Two protons and four neutrons in the 0f7/2 shell with a delta force: bounds on the lowest I = 0, T = 1 level

Two protons and four neutrons occupy one j = 7/2 orbit, a finite basis of 16 states, as in the simplest model of ⁴⁶Ti on a ⁴⁰Ca core. In MeV,
H = −2 n₀ − 0.52 n₁ − 0.48 n₂ − 0.25 n₃ − 0.23 n₄ − 0.23 n₅ − 0.12 n₆ − 0.41 n₇,
where n_J counts the pairs of angular momentum J = 0, …, 7 (isospin 1 for even J, 0 for odd). The pair energies are those of an attractive contact force whose spin-triplet strength is 0.5 times its singlet strength, scaled and rounded. Bound E, the lowest of the five levels with total spin I = 0 and isospin T = 1.

Bounds are rounded outwards (lower ones down, upper ones up), and the certificate's collected terms down. Gaps and percentages come from the printed numbers.

⟨H⟩ depends only on the mean n_J ≥ 0, so minimizing it under any conditions that every state obeys bounds E from below. There are 6·5/2 = 15 pairs, so E ≥ 15·(−2) = −30. Written as a sum over pairs, T² fixes Y = n₀ + n₂ + n₄ + n₆ at T(T + 1)/2 + 3·6·4/8 = 10. Likewise I² fixes X = 2 n₁ + 6 n₂ + 12 n₃ + 20 n₄ + 30 n₅ + 42 n₆ + 56 n₇ at I(I + 1) + 6·4·j(j + 1) = 378. These sum rules give −17.67, at n₀ = 23/3, n₆ = 7/3 and n₇ = 5.

The square of the rank-k multipole operator (k = 2, …, 7) can't be negative. Recoupled into pairs, it is G_k = 6 + 2 Σ R_k(J) n_J ≥ 0, with R_k(J) = −8(−1)^J{7/2 7/2 J; 7/2 7/2 k} (a 6j symbol). The isovector one (k ≥ 1) is G′_k = 18 + 2 (Σ_(J even) − 3 Σ_(J odd)) R_k(J) n_J ≥ 0. The SO(5) quasi-spin Casimir gives n₀ = [(6 − v)(16 − v)/4 + t(t + 1) − 2]/8 at seniority v and reduced isospin t. State counting allows (v, t) = (0, 0), (4, 0) and (6, 1), with n₀ = 11/4, 1/2 and 0, so n₀ ≤ 11/4.

Of these 14 inequalities the minimum violates six. Each step imposes the violated one that raises the bound most. Only the closest runners-up are named, and bounds come from the unrounded minima.
1. Imposing n₀ ≤ 11/4 gives E ≥ −10.49, at n₀ = 11/4, n₂ = 413/72, n₆ = 109/72 and n₇ = 5. In its place, G₇ (which was −9.3) would give −12.44, G₅ (which was −9.7) would give −13.31 and G₃ (which was −9.6) would give −14.18.
2. G₇ = 6 − (12870 n₀ − 10010 n₁ + 6006 n₂ − 2730 n₃ + 910 n₄ − 210 n₅ + 30 n₆ − 2 n₇)/6435 is −4.86 there. Imposing G₇ ≥ 0 gives E ≥ −9.78, at n₀ = 11/4, n₁ ≈ 1.65, n₂ ≈ 3.26, n₆ ≈ 3.99 and n₇ ≈ 3.35. In its place, G′₁ (which was −19) would give −9.89.
3. G₃ = 6 − (462 n₀ + 286 n₁ + 22 n₂ − 186 n₃ − 202 n₄ + 6 n₅ + 238 n₆ − 98 n₇)/231 is −4.54 there. Imposing G₃ ≥ 0 gives E ≥ −9.66, at n₀ = 11/4, n₁ ≈ 1.28, n₂ = 145/64, n₄ = 163/64, n₆ = 39/16 and n₇ ≈ 3.72.
4. G′₁ = 18 − (126 n₀ − 354 n₁ + 102 n₂ − 234 n₃ + 46 n₄ − 18 n₅ − 42 n₆ + 294 n₇)/63 is −1.6 there. Imposing G′₁ ≥ 0 gives E ≥ −9.58, at n₀ = 11/4, n₁ ≈ 1.394, n₂ ≈ 1.924, n₄ ≈ 2.817, n₆ ≈ 2.509 and n₇ ≈ 3.606.
5. G₅ = 6 − (6006 n₀ + 286 n₁ − 3146 n₂ + 78 n₃ + 2678 n₄ − 2178 n₅ + 742 n₆ − 98 n₇)/3003 is −0.63 there. Imposing G₅ ≥ 0 gives E ≥ −9.55, at n₀ = 11/4, n₁ = 9/8, n₂ ≈ 2.19, n₃ = 29/88, n₄ ≈ 2.39, n₆ ≈ 2.68 and n₇ = 39/11.
Now all 14 hold. For a certificate, subtract the conditions with rounded multipliers, collect terms, and give all 15 pairs the lowest coefficient:
H ≥ H − 0.9852 (11/4 − n₀) − 0.1424 G₃ − 0.07157 G′₁ − 0.0556 G₅ − 0.2871 (Y − 10) − 0.01115 (X − 378)
≥ 1.9001 − 0.7628 n₀ − 0.7629 n₁ − 0.7629 n₂ − 0.7629 n₃ − 0.7628 n₄ − 0.6216 n₅ − 0.7627 n₆ − 0.7627 n₇
≥ 1.9001 − 15·0.7629 ≥ −9.55.
Leaving out one group at a time, the linear program falls to −9.89 without the odd-rank G_k and to −9.66 without the G′_k, and can spare seniority or the even-rank G_k.

Trial states in this sector bound E from above. The one of seniority 0, with n_J ≈ 2.75, 0.42, 1.34, 0.97, 2.42, 1.53, 3.49, 2.08, gives E ≤ −8.78. One of greatest G₂, with n_J ≈ 1.76, 0.96, 3.01, 0.85, 2.05, 0.21, 3.18, 2.98, gives E ≤ −7.79. The best I = 0, T = 1 vector in 166 determinants (20 ms), with n_J ≈ 2.70, 0.56, 1.55, 0.85, 2.40, 1.23, 3.35, 2.35, gives E ≤ −8.859. The best vector's excess of 0.691 MeV over −9.55 comes from the certificate's terms (multiplier times value in the unrounded state), led by 0.07157·6.26 for G′₁ (65%), 0.1413·1.23 for n₅ (25%) and 0.9852·0.0454 for (11/4 − n₀) (6%). The other 4% is rounding and smaller terms.

For O of the form a†a†a† (T1) or a†a†a (T2), the three-body terms of O†O + OO† ≥ 0 cancel, which leaves 37 matrix conditions on the n_J, of size ≤ 8. Step 5 violates twelve, above all T2 at rank 9/2 and isospin 1/2. That one implies −64 n₀ + 165 n₁ − 18 n₂ + 131 n₃ − 2 n₄ + 79 n₅ + 30 n₆ − 57 n₇ ≥ 0, where step 5 has −113, and this cut alone gives −9.20. With all 37, a minimum (uncertified) has n_J ≈ 2.69, 0.61, 1.61, 0.81, 2.40, 1.15, 3.30, 2.44.
conditions | E ≥ | gap | time
sum rules | −17.67 | 204% | <1 ms
linear program | −9.55 | 16% | 2 ms
+ T1 | −9.55 | 16% | 30 ms
+ T2 | −8.883 | 0.55% | 70 ms
Gaps to the upper bound are shares of the 4.326 MeV of binding below −4.533, the mean energy of all T = 1 states. So −8.883 ≤ E ≤ −8.859 MeV, with the lower bound from the T2 row, whose own certificate isn't printed.

Nearby spins have these numbers of levels, two lower bounds and upper bound.
I | levels | linear program | + T1, T2 | E ≤
0 | 5 | −9.55 | −8.89 | −8.85
1 | 4 | −6.95 | −6.47 | −5.85
2 | 13 | −8.24 | −7.86 | −7.51
3 | 11 | −6.87 | −6.40 | −5.84
4 | 17 | −8.11 | −7.74 | −7.07
5 | 13 | −7.38 | −6.99 | −6.28
6 | 16 | −7.91 | −7.53 | −7.02
7 | 11 | −6.50 | −6.06 | −5.40
The lowest T = 1 level lies at or below −8.85. Run on all 15 possible spins, listed or not, the linear program proves that it has I = 0, the least bound among the rest being −8.24 at I = 2.